OH⁸⁺ at a bond length of 0.6: a two-sided bound from Temple's inequality, and the terms that raise the lower bound

An electron moves around two fixed nuclei on the z axis: A, of charge 8, at z = −0.3, and B, of charge 1, at z = 0.3. Its distances are a from A and b from B. E is the ground-state energy. In atomic units, without the constant Coulomb energy between A and B,
  H = −∇²/2 + V, with V = −8/a − 1/b.
The task is to bound E from both sides, without a basis set. Proved bounds are rounded outwards at each step, starting from unrounded values. The window and the final percentages come from the printed energies, and a number after “at most” is rounded up.

Use the prolate spheroidal coordinates λ = 5(a + b)/3 and μ = 5(a − b)/3, and let p = λ² − μ², so that λ ≥ 1, −1 ≤ μ ≤ 1 and V = 70μ/(3p) − 30λ/p. The lowest state is unique and has no nodes, so it is a function of λ and μ. With Δ = ∇²,
  |∇λ|² = 100(λ² − 1)/(9p), |∇μ|² = 100(1 − μ²)/(9p), ∇λ·∇μ = 0, Δλ = 200λ/(9p), Δμ = −200μ/(9p).

Let E₁ be the next level among states of this form, or the start of their continuum if there is none. On these states (H − E)(H − E₁) ≥ 0, as no level lies between. For a trial state with mean ⟨H⟩ < E₁ and variance σ² = ⟨H²⟩ − ⟨H⟩², that gives
  ⟨H⟩ − σ²/(E₁ − ⟨H⟩) ≤ E ≤ ⟨H⟩ (Temple's inequality).
E₁ may be replaced by a proved lower bound that is still above ⟨H⟩, but not by a variational estimate, which is too high. So first bound E₁ from below.

Give the nuclei shares κ₁ and κ₂ of the kinetic energy, with κ₁ + κ₂ = 1. The two parts are hydrogen-like, with levels −32/(κ₁n²) and −1/(2κ₂n²) for n ≥ 1. At the best split, these add up to −(8/n₁ + 1/n₂)²/2. By Weyl's inequality, n₁ = n₂ = 1 bounds the lowest level, and n₁ = 2, n₂ = 1 the second. This proves E₁ ≥ −12.5.

That argument ignores how much the two nuclei's lowest orbitals overlap. The Birman–Schwinger principle uses it. Let T = (k² − ∇²)/2. The eigenvalues of T⁻¹(1/a) are 1/(kn) for n ≥ 1, and the largest belongs to the Sturmian exp(−ka). So in the inner product ⟨f|T|g⟩,
  kT⁻¹(8/a + 1/b) ≤ 9/2 + (8Π₁ + Π₂)/2,
where Π₁ and Π₂ project on the two nuclei's Sturmians. Their overlap is O = (1 + w) exp(−w), with w = 0.6k, so the second largest eigenvalue of 8Π₁ + Π₂ is Λ = 4.5 − √(12.25 + 8O²). At most one level lies below −k²/2 if 9/2 + Λ/2 ≤ k. Iterate, working from unrounded values and rounding k up:
  k | O | Λ | 9/2 + Λ/2
  5 | 0.1991 | 0.9550 | 4.9775
  4.98 | 0.2009 | 0.9542 | 4.9771
The condition holds at k = 4.98, which proves E₁ ≥ −12.5.

The better of these is E₁ ≥ −12.5. Now take ψ = P exp(−S). For any function g,
  H(g exp(−S)) = (Wg + ∇S·∇g − Δg/2) exp(−S), with W = V + ΔS/2 − |∇S|²/2.
The variance is the mean square of Hψ/ψ − ⟨H⟩, the deviation of the local energy. Each round shows how much of it lies in a few regions, but chooses its term by scanning a fixed list of 12 terms for P and 3 for S. A constant in a denominator is tried at two values, and the better is used. Terms are ranked by the lower bound that they give. The best term, one of the next four, the one with the lowest ⟨H⟩ and a few drawn at random are shortlisted and optimized more thoroughly, and the best of them is kept. A large variational calculation, which is no part of the proof, is done first to set the regions and the constants, to measure gains and to judge when to stop.
The tables below are only computed. Those of the shortlists use unrounded values, and leave out near-ties with the best. For each state that is kept, P is optimized again after S is rounded, and ⟨H⟩ and σ² are enclosed by quadrature with rigorous error bounds.

Start with S = 2.413λ + 2.386μ and P = 1.
Then ⟨H⟩ ≈ −33.668890 and σ² ≤ 0.0750. Temple's correction is at most 0.0750/21.1 ≤ 0.00356, which proves −33.67246 ≤ E ≤ −33.66889.

Round 1. Of five regions, which may overlap, those with the most variance are:
  region | probability | share of σ² | mean deviation there
  b < 0.3 | 1% | 54% | −2.2
  λ > 1.82 | 8% | 8% | 0.26
  μ > −0.3 | 6% | 80% | −0.66
With S = αλ + βμ, some shortlisted terms for P have these values of ∇S·∇g − Δg/2:
  g = μ²: (100(3μ² − 1) + 200β(μ − μ³))/(9p)
  g = λμ: (100αμ(λ² − 1) + 100βλ(1 − μ²))/(9p)
  g = λ²: (100(1 − 3λ²) + 200α(λ³ − λ))/(9p)
  g = μ³: (300(2μ³ − μ) + 300β(μ² − μ⁴))/(9p)
With all the parameters optimized again for each shortlisted term:
  term | its coefficient | ⟨H⟩ | σ² | lower bound
  μ² in P | 0.029 | −33.670540 | 0.0232 | −33.67163
  λμ in P | −0.020 | −33.668450 | 0.0814 | −33.67230
  λ² in P | −0.0066 | −33.669216 | 0.0666 | −33.67236
  μ³ in P | −0.0086 | −33.669895 | 0.0451 | −33.67203
Keep μ² in P. Rounded, S = 2.414λ + 2.33μ and P = 1 + 0.03μ².
Then ⟨H⟩ ≈ −33.670549 and σ² ≤ 0.0233. Temple's correction is at most 0.0233/21.1 ≤ 0.00111, which proves −33.67166 ≤ E ≤ −33.67054.

Round 2. Of five regions, which may overlap, those with the most variance are:
  region | probability | share of σ² | mean deviation there
  b < 0.3 | 1% | 57% | −0.7
  λ > 1.82 | 8% | 22% | 0.24
  μ > −0.3 | 6% | 59% | −0.04
With S = αλ + βμ, some shortlisted terms for P have these values of ∇S·∇g − Δg/2:
  g = μ⁵: (500(3μ⁵ − 2μ³) + 500β(μ⁴ − μ⁶))/(9p)
  g = μ: (100β(1 − μ²) + 100μ)/(9p)
  g = λ³: (300(λ − 2λ³) + 300α(λ⁴ − λ²))/(9p)
With all the parameters optimized again for each shortlisted term:
  term | its coefficient | ⟨H⟩ | σ² | lower bound
  μ⁵ in P | 0.0041 | −33.6707050 | 0.0166 | −33.671487
  μ³ in P | 0.020 | −33.6707802 | 0.0118 | −33.671338
  μ in P | −0.32 | −33.6707935 | 0.0103 | −33.671278
  λ³ in P | −0.0022 | −33.6707702 | 0.0159 | −33.671519
Keep μ in P. Rounded, S = 2.415λ + 2μ and P = 1 + 0.123μ² − 0.306μ.
Then ⟨H⟩ ≈ −33.6707919 and σ² ≤ 0.0104. Temple's correction is at most 0.0104/21.1 ≤ 4.93×10⁻⁴, which proves −33.671285 ≤ E ≤ −33.670791.

Round 3. Of five regions, which may overlap, those with the most variance are:
  region | probability | share of σ² | mean deviation there
  b < 0.3 | 1% | 23% | 0.07
  λ > 1.82 | 8% | 42% | 0.22
  μ > −0.3 | 6% | 26% | 0.02
With S = αλ + βμ, some shortlisted terms for P have these values of ∇S·∇g − Δg/2:
  g = μ⁶: (300(7μ⁶ − 5μ⁴) + 600β(μ⁵ − μ⁷))/(9p)
  g = 1/λ²: (300/λ⁴ + 200α/λ³ − 100/λ² − 200α/λ)/(9p)
With all the parameters optimized again for each shortlisted term:
  term | its coefficient | ⟨H⟩ | σ² | lower bound
  μ⁶ in P | 0.0040 | −33.6707927 | 0.00902 | −33.671219
  λ³ in P | −0.0028 | −33.6709659 | 0.00440 | −33.671174
  1/λ² in P | −0.0084 | −33.6709705 | 0.00416 | −33.671167
  μ³ in S | 0.018 | −33.6707946 | 0.00852 | −33.671197
Keep 1/λ² in P. Rounded, S = 2.425λ + 1.99μ and P = 1 + 0.128μ² − 0.31μ − 0.009/λ².
Then ⟨H⟩ ≈ −33.6709739 and σ² ≤ 0.00412. Temple's correction is at most 0.00412/21.1 ≤ 1.96×10⁻⁴, which proves −33.671170 ≤ E ≤ −33.670973.

Round 4. Of five regions, which may overlap, those with the most variance are:
  region | probability | share of σ² | mean deviation there
  b < 0.3 | 1% | 56% | 0.16
  λ > 1.82 | 8% | 18% | 0.083
  μ > −0.3 | 6% | 64% | 0.05
With S = αλ + βμ, some shortlisted terms for P have these values of ∇S·∇g − Δg/2:
  g = μ⁴: (200(5μ⁴ − 3μ²) + 400β(μ³ − μ⁵))/(9p)
With all the parameters optimized again for each shortlisted term:
  term | its coefficient | ⟨H⟩ | σ² | lower bound
  μ⁵ in P | −0.0062 | −33.6709755 | 0.00307 | −33.671121
  μ⁴ in S | −0.0061 | −33.6709810 | 0.00220 | −33.671085
  μ⁶ in P | 0.0042 | −33.6709801 | 0.00253 | −33.671100
  μ⁴ in P | 0.015 | −33.6709842 | 0.00163 | −33.671061
  λ³ in P | −0.0015 | −33.6710005 | 0.00318 | −33.671151
Keep μ⁴ in P, although λ³ in P gives a lower ⟨H⟩. Rounded, S = 2.425λ + 1.85μ and P = 1 + 0.185μ² − 0.454μ − 0.01/λ² + 0.015μ⁴.
Then ⟨H⟩ ≈ −33.67098785 and σ² ≤ 0.00157. Temple's correction is at most 0.00157/21.1 ≤ 7.45×10⁻⁵, which proves −33.6710624 ≤ E ≤ −33.6709878.
The last table's best bound is within the search's tolerance of the large calculation's E, so stop here.

The window is 7.5×10⁻⁵ wide, at most 2.3×10⁻⁶ of the binding energy below the continuum at 0. The large variational calculation gives E ≈ −33.6710260 and E₁ ≤ −10.1 (computed). So 49% of the window lies below E, and a better bound on E₁ could cut Temple's correction by at most 11%.